Young-diagram inequalities for the SU(3) ladder with unequal diagonals

For each n ∈ ℤ, the sites aₙ and bₙ have three states (colours), P swaps two sites, and

H = Σₙ [4 [P(aₙ, aₙ₊₁) + P(bₙ, bₙ₊₁)] + 2 P(aₙ, bₙ) + 3 P(aₙ, bₙ₊₁) + 6 P(bₙ, aₙ₊₁)].

Bound the ground-state energy per cell, e, in exact rationals.

Bounds and percentage ranges are rounded outwards (lower ends down, upper ends up), but values after ≈ are rounded to the nearest. The gap and percentages come from the printed bounds.

Averaged over n, let x = ⟨P(aₙ, aₙ₊₁) + P(bₙ, bₙ₊₁)⟩/2, y = ⟨P(aₙ, bₙ)⟩, z = ⟨P(aₙ, bₙ₊₁)⟩ and u = ⟨P(bₙ, aₙ₊₁)⟩, so that e = 8x + 2y + 3z + 6u. A block here is two groups of sites, with one coupling inside each and one between them. The sum P(A) of all swaps in a group equals Σ(column − row) over the boxes of its Young diagram, which has at most three rows and is written by row lengths. The swaps across are P(A; B) = P(A ∪ B) − P(A) − P(B), and α⊗β → γ gives the diagrams of A, B and A ∪ B. A block's lowest level, averaged over its images under the lattice's symmetries, is a linear inequality on the means, and a linear program combines these.

Single bonds give x ≥ −1, y ≥ −1, z ≥ −1 and u ≥ −1, so e ≥ −8 − 2 − 3 − 6 = −19. Such blocks of three gain nothing in x, y, z and u alone.

Blocks of four sites:
- P(a₁, b₁, a₂, b₂) is least in [211], at −1 − 2 + 1 = −2, so 2x + 2y + z + u ≥ −2 (the last optimum had −6).
- P(a₁, b₁; a₂, b₂) is least for [11]⊗[2] → [211], at −2 + 1 − 1 = −2, tied with [2]⊗[11] → [211] and [2]⊗[2] → [22], so 2x + z + u ≥ −2 (was −4).
- P(b₁, a₃; a₂, b₂) is least for [11]⊗[2] → [211], at −2 + 1 − 1 = −2, tied with [2]⊗[11] → [211] and [2]⊗[2] → [22], so x + u ≥ −1 (was −2).
Then e = (2x + 2y + z + u) + 2(2x + z + u) + 2(x + u) + u ≥ −2 − 4 − 2 − 1 = −9. An optimal point is x = 0, y = 0, z = −1, u = −1.

Blocks of up to five sites:
- 2P(a₁, b₁, a₃; a₂, b₂) + P(a₂, b₂) is least for [21]⊗[2] → [221], at 2(−2 − 0 − 1) + 1 = −5, tied with [3]⊗[11] → [311], so 6x + y + 2z + 4u ≥ −5 (was −6).
- P(a₁, a₂; b₁, b₂) is least for [11]⊗[2] → [211], at −2 + 1 − 1 = −2, tied with [2]⊗[11] → [211] and [2]⊗[2] → [22], so 2y + z + u ≥ −2.
Then e = (4/3)(6x + y + 2z + 4u) + (1/3)(2y + z + u) + (1/3)u ≥ −20/3 − 2/3 − 1/3 = −23/3 ≈ −7.6667. An optimal point is x = 0, y = −1/3, z = −1/3, u = −1. Such blocks of six gain nothing in x, y, z and u alone.

Bring in the uncoupled p = ⟨P(bₙ, aₙ₊₂)⟩ and q = ⟨P(aₙ, aₙ₊₂) + P(bₙ, bₙ₊₂)⟩/2, which must cancel in the end:
- 3P(a₁, b₁, a₃; a₂, b₂) + P(a₁, b₁, a₃) + 3P(a₂, b₂) is least for [21]⊗[11] → [221], at 3(−2 − 0 + 1) + 0 + 3×(−1) = −6, tied with [21]⊗[2] → [221] and [3]⊗[11] → [311], so 9x + 4y + 3z + 6u + p + q ≥ −6.
- −2P(a₁, b₁; a₃) + P(a₁, b₁) is least for [11]⊗[1] → [21], at −2(0 + 1) + (−1) = −3, tied with [2]⊗[1] → [3], so y − 2p − 2q ≥ −3.
- 2P(a₁, a₃; b₂) − P(a₁, a₃) is least for [11]⊗[1] → [111], at 2(−3 + 1) − (−1) = −3, tied with [2]⊗[1] → [21], so 2z + 2u − q ≥ −3.
- P(b₁, a₃) is ±1, so p ≤ 1.
Then e = (13/16)(6x + y + 2z + 4u) + (7/24)(9x + 4y + 3z + 6u + p + q) + (1/2)(x + u) + (1/48)(y − 2p − 2q) + (1/4)(2z + 2u − q) − (1/4)p ≥ −65/16 − 7/4 − 1/2 − 1/16 − 3/4 − 1/4 = −59/8 = −7.375. An optimal point is x = −1/8, y = 0, z = −3/8, u = −7/8, p = 1, q = 1/2.

Bring in the uncoupled r = ⟨P(bₙ, aₙ₊₃)⟩, which must cancel in the end:
- −3P(b₁, a₂, b₂; a₄) + P(b₁, a₂, b₂) is least for [111]⊗[1] → [211], at −3(−2 + 3) + (−3) = −6, tied with [21]⊗[1] → [31] and [3]⊗[1] → [4], so x + y + u − 3p − 3q − 3r ≥ −6.
- P(b₁, a₃, b₃; a₂, b₂, a₄) is least for [21]⊗[21] → [222], at −3 − 0 − 0 = −3, tied with [21]⊗[3] → [321], [3]⊗[21] → [321] and [3]⊗[3] → [33], so 4x + z + 3u + r ≥ −3.
- −2P(b₁, b₂; a₄) + P(b₁, b₂) is least for [11]⊗[1] → [21], at −2(0 + 1) + (−1) = −3, tied with [2]⊗[1] → [3], so x − 2p − 2r ≥ −3.
Then e = (45/98)(6x + y + 2z + 4u) + (37/98)(9x + 4y + 3z + 6u + p + q) + (3/98)(x + y + u − 3p − 3q − 3r) + (37/98)(4x + z + 3u + r) + (8/49)(x + u) + (1/7)(x − 2p − 2r) + (2/7)(2z + 2u − q) ≥ −225/98 − 111/49 − 9/49 − 111/98 − 8/49 − 3/7 − 6/7 = −359/49 ≈ −7.3265. An optimal point is x = −5/49, y = 1/7, z = −23/49, u = −44/49, p = 43/49, q = 13/49, r = 4/7.

All two-group blocks of up to six among seven consecutive sites (ordered a₁, b₁, a₂, …), with 9 unknowns, stay at −359/49. The uncoupled p, q and r were picked with hindsight, by trying subsets of the means in this program's certificate.

From above, take products of antisymmetrized blocks. A swap is −1 inside one, and between blocks its mean is the chance of equal colours. Periods of 1, 2, 3 and 4 cells were searched.
- Single sites, repeated every two cells: give colour 1 to a₁, colour 2 to b₁ and colour 3 to a₂, b₂. Then x = 0, y = (0 + 1)/2 = 1/2, z = 0 and u = 0, so e ≤ 1.
- Pairs, repeated every three cells: antisymmetrize b₁a₂ in colours {1, 2}, b₂a₃ in colours {2, 3} and b₃a₄ in colours {1, 3}. Then x = 1/4, y = 1/4, z = 1/4 and u = −1, so e ≤ −11/4 = −2.75.
- Up to three sites, repeated every three cells: antisymmetrize a₁b₁a₂ in a singlet and b₂a₃b₃ in a singlet. Then x = (−2×1 + 4×1/3)/6 = −1/9, y = (−2×1 + 1/3)/3 = −5/9, z = 1/3 and u = (−2×1 + 1/3)/3 = −5/9, so e ≤ −13/3 ≈ −4.3333.

Numerically, weighted clusters of 9 sites certify e ≥ −5.560 (1 s), and a matrix-product state of bond dimension 32 certifies e ≤ −5.292 (2 s). The gap between the rational bounds −359/49 and −13/3 is 2.993, about 26% of the best upper bound's depth below the infinite-temperature energy of 19/3. By the numerical bounds, the rational lower bound's own error is 59 to 68% of that gap.

The matrix-product state has x = −0.10548, y = −0.28247, z = 0.09548, u = −0.69510, p = 0.52677, q = 0.35293 and r = 0.20941 (uncertified). Its excess over −359/49 is the sum of each inequality's slack times its multiplier:

inequality | slack | multiplier | product
6x + y + 2z + 4u ≥ −5 | 1.49521 | 45/98 | 0.6866
9x + 4y + 3z + 6u + p + q ≥ −6 | 0.91634 | 37/98 | 0.3460
x + y + u − 3p − 3q − 3r ≥ −6 | 1.64962 | 3/98 | 0.0505
4x + z + 3u + r ≥ −3 | 0.79767 | 37/98 | 0.3012
x + u ≥ −1 | 0.19942 | 8/49 | 0.0326
x − 2p − 2r ≥ −3 | 1.42216 | 1/7 | 0.2032
2z + 2u − q ≥ −3 | 1.44783 | 2/7 | 0.4137

These products, from the rounded means, add up to 2.0338.

With coupling J on the u bonds, e = 8x + 2y + 3z + Ju. Keep to coupled pairs. Other blocks then matter too:
- P(a₁, b₂; b₁, a₂) is least for [11]⊗[2] → [211], at −2 + 1 − 1 = −2, tied with [2]⊗[11] → [211] and [2]⊗[2] → [22], so x + y ≥ −1.
- P(a₁, b₃; a₂, b₂) is least for [11]⊗[2] → [211], at −2 + 1 − 1 = −2, tied with [2]⊗[11] → [211] and [2]⊗[2] → [22], so x + z ≥ −1.
- 2P(a₁, b₁, b₃; a₂, b₂) + P(a₂, b₂) is least for [21]⊗[2] → [221], at 2(−2 − 0 − 1) + 1 = −5, tied with [3]⊗[11] → [311], so 6x + y + 4z + 2u ≥ −5.
- P(a₁, b₁, a₃, b₃; a₂, b₂) + P(a₂, b₂) is least for [22]⊗[2] → [222], at (−3 − 0 − 1) + 1 = −3, tied with [4]⊗[11] → [411], so 4x + y + 2z + 2u ≥ −3.

J | optimal x, y, z, u | e ≥
0 to 3 | −1, 0, 0, 1/2 | −8 + (1/2)J
3 to 9/2 | −1, 0, 1/2, 0 | −13/2
9/2 to 5 | −2/3, −1/3, 1/3, −1/3 | −5 − (1/3)J
5 to 16 | 0, −1/3, −1/3, −1 | −5/3 − J